The equation of state of the spinless t–V model on the comb

Spinless fermions move on an infinite one-dimensional lattice with sites A and B in each cell. Each cell's bonds, with the far end's cell offset in brackets, are of two types:
  α (backbone): A–A(1)
  β (teeth): A–B
Coordination numbers are 3 for A, and 1 for B.

  H = Σ_bonds [−t T_ij + V n_i n_j],

with T_ij = c†_i c_j + h.c. and n_i = c†_i c_i. Here t = 1 and V = 3. Let e(n) be the ground-state energy per site at n fermions per site. What do bounds on it prove about the chemical potential, the charge gap at n = 1/2 and phase separation?

Bounds are rounded outwards (lower ones down, upper ones up), the lines' intercepts down and trial values Φ up. Percentages come from the printed numbers.

Lower bounds come from Anderson's argument. In a symmetry-averaged state equivalent terms have equal means, so one cell of H − μ Σ n_i has the same mean as any cluster operator h with the same total coefficient for each type of term. That mean is at least the lowest level of h over all particle numbers. The coefficients are optimized on the sites A0 A1 B1 A2 B2 A3, and then on A0 B0 A1 B1 A2 B2 A3 B3 A4 B4 A5 B5 A6, in 3 s a point. Sites are named by position, so B1 is site B of cell 1. Upper bounds are from matrix-product states of bond dimension up to 56. The gap between the two is given relative to the energy that the upper bound gains over uncorrelated sites, filled at random.

At n = 1/2, with sites numbered from 1 as listed, the coefficients on six sites, at μ = 1.67, round to
  h = −0.5(T_12 + T_46)/2 − 0.5 T_24 − (T_23 + T_45)/2 + 1.44(n_1 n_2 + n_4 n_6)/2 + 1.56 n_2 n_4 + 3(n_2 n_3 + n_4 n_5)/2 − 0.24(n_1 + n_6)/2 − 1.43(n_2 + n_4)/2 − 1.67(n_3 + n_5)/2.
With 0, 1, 2, … fermions the lowest levels are about 0.00, −1.59, −2.505, −2.506, −2.457, −1.01, 2.66. The proved minimum gives e ≥ [−2.5062 + 1.67]/2 = −0.4181. A separate certificate, not shown, has less rounded coefficients, and its own minimum over all particle numbers gives −0.4179.

The table's other lower bounds, including all those on 13 sites, come from separate certificates that are not shown. Unless stated otherwise, what follows uses the better lower bound in each row. Each certificate holds at every density, as a line of slope μ below e(n).
n | lower bound, 6 sites | lower bound, 13 sites | upper bound | uncorrelated sites | gap | the better bound's line
1/6 | −0.3702 | −0.3453 | −0.3351 | 0.0833 | 2.4% | −0.1493 − 1.176n
1/4 | −0.4369 | −0.4070 | −0.3951 | 0.1875 | 2.0% | −0.3243 − 0.331n
1/3 | −0.4553 | −0.4229 | −0.4132 | 0.3333 | 1.3% | −0.4013 − 0.065n
3/8 | −0.4547 | −0.4245 | −0.4160 | 0.4219 | 1.0% | −0.42 − 0.012n
1/2 | −0.4179 | −0.4135 | −0.4126 | 0.7500 | 0.077% | −1.3415 + 1.856n
2/3 | 0.1098 | 0.1379 | 0.1506 | 1.3333 | 1.1% | −2.5088 + 3.97n
3/4 | 0.4965 | 0.5452 | 0.5604 | 1.6875 | 1.3% | −4.2428 + 6.384n
5/6 | 1.2021 | 1.2218 | 1.2331 | 2.0833 | 1.3% | −6.5982 + 9.384n
7/8 | 1.6096 | 1.6352 | 1.6433 | 2.2969 | 1.2% | −7.4788 + 10.416n
Exactly, e(0) = 0 and e(1) = 3.

Since e is convex, its slopes on either side of n lie between those of any chords to a lower and a higher density. The best chords give:
  n = 1/6: μ ≥ (−0.3453 − 0)/(1/6) ≥ −2.08 and μ ≤ (−0.3951 + 0.3453)/(1/12) ≤ −0.59
  n = 1/4: μ ≥ (−0.4070 + 0.3351)/(1/12) ≥ −0.87 and μ ≤ (−0.4132 + 0.4070)/(1/12) ≤ −0.07
  n = 1/3: μ ≥ (−0.4229 + 0.3951)/(1/12) ≥ −0.34 and μ ≤ (−0.4126 + 0.4229)/(1/6) ≤ 0.07
  n = 3/8: μ ≥ (−0.4245 + 0.3951)/0.125 ≥ −0.24 and μ ≤ (−0.4126 + 0.4245)/0.125 ≤ 0.10
  n = 1/2: μ ≥ (−0.4135 + 0.4160)/0.125 ≥ 0.02 and μ ≤ (0.1506 + 0.4135)/(1/6) ≤ 3.39
  n = 2/3: μ ≥ (0.1379 + 0.4126)/(1/6) ≥ 3.30 and μ ≤ (0.5604 − 0.1379)/(1/12) ≤ 5.07
  n = 3/4: μ ≥ (0.5452 − 0.1506)/(1/12) ≥ 4.73 and μ ≤ (1.2331 − 0.5452)/(1/12) ≤ 8.26
  n = 5/6: μ ≥ (1.2218 − 0.5604)/(1/12) ≥ 7.93 and μ ≤ (1.6433 − 1.2218)/(1/24) ≤ 10.12
  n = 7/8: μ ≥ (1.6352 − 1.2331)/(1/24) ≥ 9.65 and μ ≤ (3 − 1.6352)/0.125 ≤ 10.92
The charge gap at n = 1/2, the jump of the slope, is at most 3.39 − 0.02 = 3.37. Chords cannot show that it is positive.

If two densities coexist, e is linear between them. That rules out these pairs, and any that enclose them:
  0 and 1/4: mixed with weights 1/3 and 2/3, they have energy at least −0.2714, but e(1/6) ≤ −0.3351;
  1/6 and 1/3: mixed with weights 1/2 and 1/2, they have energy at least −0.3841, but e(1/4) ≤ −0.3951;
  1/4 and 1/2: mixed with weights 1/2 and 1/2, they have energy at least −0.4103, but e(3/8) ≤ −0.4160;
  3/8 and 2/3: mixed with weights 4/7 and 3/7, they have energy at least −0.1835, but e(1/2) ≤ −0.4126;
  1/2 and 3/4: mixed with weights 1/3 and 2/3, they have energy at least 0.2256, but e(2/3) ≤ 0.1506;
  2/3 and 5/6: mixed with weights 1/2 and 1/2, they have energy at least 0.6798, but e(3/4) ≤ 0.5604;
  3/4 and 7/8: mixed with weights 1/3 and 2/3, they have energy at least 1.2718, but e(5/6) ≤ 1.2331;
  5/6 and 1: mixed with weights 3/4 and 1/4, they have energy at least 1.6663, but e(7/8) ≤ 1.6433.

At a given μ the density minimizes e − μn. A line a + sn and a trial value Φ of e − μn then require a + (s − μ)n ≤ Φ.
  At μ = 1 the state with n = 1/2 reaches −0.9126, so n ≥ (−0.9126 + 0.4200)/(−0.012 − 1) ≥ 0.48 and n ≤ (−0.9126 + 1.3415)/(1.856 − 1) ≤ 0.51.
  At μ = 3.5 the state with n = 2/3 reaches −2.1827, so n ≥ (−2.1827 + 1.3415)/(1.856 − 3.5) ≥ 0.51 and n ≤ (−2.1827 + 2.5088)/(3.97 − 3.5) ≤ 0.70.
  At μ = 6 the state with n = 3/4 reaches −3.9396, so n ≥ (−3.9396 + 2.5088)/(3.97 − 6) ≥ 0.70 and n ≤ (−3.9396 + 6.5982)/(9.384 − 6) ≤ 0.79.
  At μ = 8 the state with n = 3/4 reaches −5.4396, so n ≥ (−5.4396 + 4.2428)/(6.384 − 8) ≥ 0.74 and n ≤ (−5.4396 + 6.5982)/(9.384 − 8) ≤ 0.84.